Bounds from concavity in the Kondo lattice model on a chain with triangles, four-rings and three sites per cell at n = 7/9

Spin-½ electrons move on an infinite one-dimensional lattice with sites A, B and C in each cell. Each site i also has a localized spin ½, labelled i′. Each cell's bonds, with the far end's cell offset in brackets, are of five types:
  α: A–B
  β: B–C
  γ: A–B(1)
  δ: B–B(1)
  ζ: C–A(1)
Coordination numbers are 3 for A, 5 for B, and 2 for C.

  H = −Σ_bonds t T_ij + Σ_sites J_K S_i·S_i′,

with T_ij = Σ_σ (c†_iσ c_jσ + h.c.), n_i = n_i↑ + n_i↓ and S_i the spin at i. Here t = 1 and J_K = 6. There are n = 7/9 electrons per site, or 7/3 per cell, and e is the ground-state energy per site. What do energy bounds at other values of J_K prove about w = ⟨∂H/∂J_K⟩ per site, in any ground state at J_K = 6?

Bounds on e and w are rounded outwards (lower ones down, upper ones up). Gaps come from the printed numbers.

Here w = (1/3)⟨S_i·S_i′ on A⟩ + (1/3)⟨S_i·S_i′ on B⟩ + (1/3)⟨S_i·S_i′ on C⟩, averaged over equivalent terms. The ground state at J_K = 6 is a trial state at any other J_K, so e(J_K) ≤ e(6) + (J_K − 6)w. A lower bound at a larger J_K therefore limits w from below, and one at a smaller J_K from above.

Lower bounds come from Anderson's argument. In a symmetry-averaged state equivalent terms have equal means, so one cell of H − μ Σ n_i has the same mean as any cluster operator h with the same total coefficient for each type of term. That mean is at least the lowest level of h over all particle numbers, or the sum of these if several clusters share h. The coefficients are optimized on the sites A0 B0 B1 (I) and B0 C0 A1 (II), and then on B0 C0 A1 B1 B2, there with T_ij and S_i·S_j allowed on further pairs, in 2 s a point. Sites are named by position, so B1 is site B of cell 1. Upper bounds are from matrix-product states of bond dimension up to 56. The gap between the two is given relative to the energy that the upper bound gains over uncorrelated sites, filled at random so as to minimize just the on-site terms.

At J_K = 6, with sites numbered from 1 as listed, the coefficients on three sites, at μ = −3.13, round to
  h on I = −T_12 − T_13 − T_23 + 4.45 S_1·S_1′ + 2.6 S_2·S_2′ + 2.6 S_3·S_3′ + 2.28 n_1 + 1.37 n_2 + 1.37 n_3.
  h on II = −T_12 − T_23 + 1.55 S_3·S_3′ + 0.8 S_1·S_1′ + 6 S_2·S_2′ + 0.85 n_3 + 0.39 n_1 + 3.13 n_2.
With 0, 1, 2, … electrons the lowest levels are about 0.00, −2.22, −2.881, −2.878, 0.02, 4.03, 10.04 on I; 0.00, −2.14, −2.384, −2.386, −1.27, 0.83, 8.74 on II. The proved minima give e ≥ [−2.8810 − 2.3859 − 3.13 × 7/3]/3 ≥ −4.191. A separate certificate, not shown, has less rounded coefficients, and its own minima over all particle numbers give −4.190.

At J_K = 12, the coefficients on three sites, at μ = −7.76, round to
  h on I = −T_12 − T_13 − T_23 + 7.44 S_1·S_1′ + 4.77 S_2·S_2′ + 4.77 S_3·S_3′ + 5.09 n_1 + 3.1 n_2 + 3.1 n_3.
  h on II = −T_12 − T_23 + 4.56 S_3·S_3′ + 2.46 S_1·S_1′ + 12 S_2·S_2′ + 2.67 n_3 + 1.56 n_1 + 7.76 n_2.
The levels are about 0.00, −1.78, −1.903, −1.82, 4.36, 11.66, 22.58 on I; 0.00, −1.93, −2.509, −2.509, 0.97, 7.08, 23.98 on II. The proved minima give e ≥ [−1.9031 − 2.5093 − 7.76 × 7/3]/3 ≥ −7.507.

The table's other lower bounds, including all those on 5 sites, come from separate certificates that are not shown. Unless stated otherwise, what follows uses the better lower bound in each row.
J_K | lower bound, 3 sites | lower bound, 5 sites | upper bound | uncorrelated sites | gap
0 | −2.277 | −1.731 | – | – | –
1.5 | −2.370 | −1.975 | – | – | –
3 | −2.751 | −2.528 | −2.318 | −1.750 | 37%
4.5 | −3.419 | −3.259 | – | – | –
6 | −4.190 | −4.058 | −3.923 | −3.500 | 32%
9 | −5.823 | −5.727 | – | – | –
12 | −7.507 | −7.434 | −7.344 | −7.000 | 26%
18 | −10.935 | −10.886 | – | – | –
24 | −14.399 | −14.360 | – | – | –

The chords from J_K = 6 are:
  to 0: w ≤ (−3.923 + 1.731)/6 ≤ −0.365
  to 1.5: w ≤ (−3.923 + 1.975)/4.5 ≤ −0.432
  to 3: w ≤ (−3.923 + 2.528)/3 ≤ −0.465
  to 4.5: w ≤ (−3.923 + 3.259)/1.5 ≤ −0.442
  to 9: w ≥ (−5.727 + 3.923)/3 ≥ −0.602
  to 12: w ≥ (−7.434 + 3.923)/6 ≥ −0.586
  to 18: w ≥ (−10.886 + 3.923)/12 ≥ −0.581
  to 24: w ≥ (−14.360 + 3.923)/18 ≥ −0.580
So −0.580 ≤ w ≤ −0.465, from J_K = 24 and 3. The trial state has −0.558 (uncertified). With three sites the range is −0.582 to −0.390. The short chord to 9 is not the best, and over so small a step the gap 0.135 amounts to 0.045 in w.

At J_K = 3 the best chords go to 9 and 1.5: w ≥ (−5.727 + 2.318)/6 ≥ −0.569 and w ≤ (−2.318 + 1.975)/1.5 ≤ −0.228, against −0.492 in the trial state.
At J_K = 12 the best chords go to 24 and 6: w ≥ (−14.360 + 7.344)/12 ≥ −0.585 and w ≤ (−7.344 + 4.058)/6 ≤ −0.547, against −0.577 in the trial state.
These two ranges overlap, so they do not prove that w changes at all. Concavity also fills in the table: e(7.5) is at least the average of −4.058 and −5.727, so at least −4.893, and at most −3.923 + 1.5 × (−0.465) ≤ −4.620.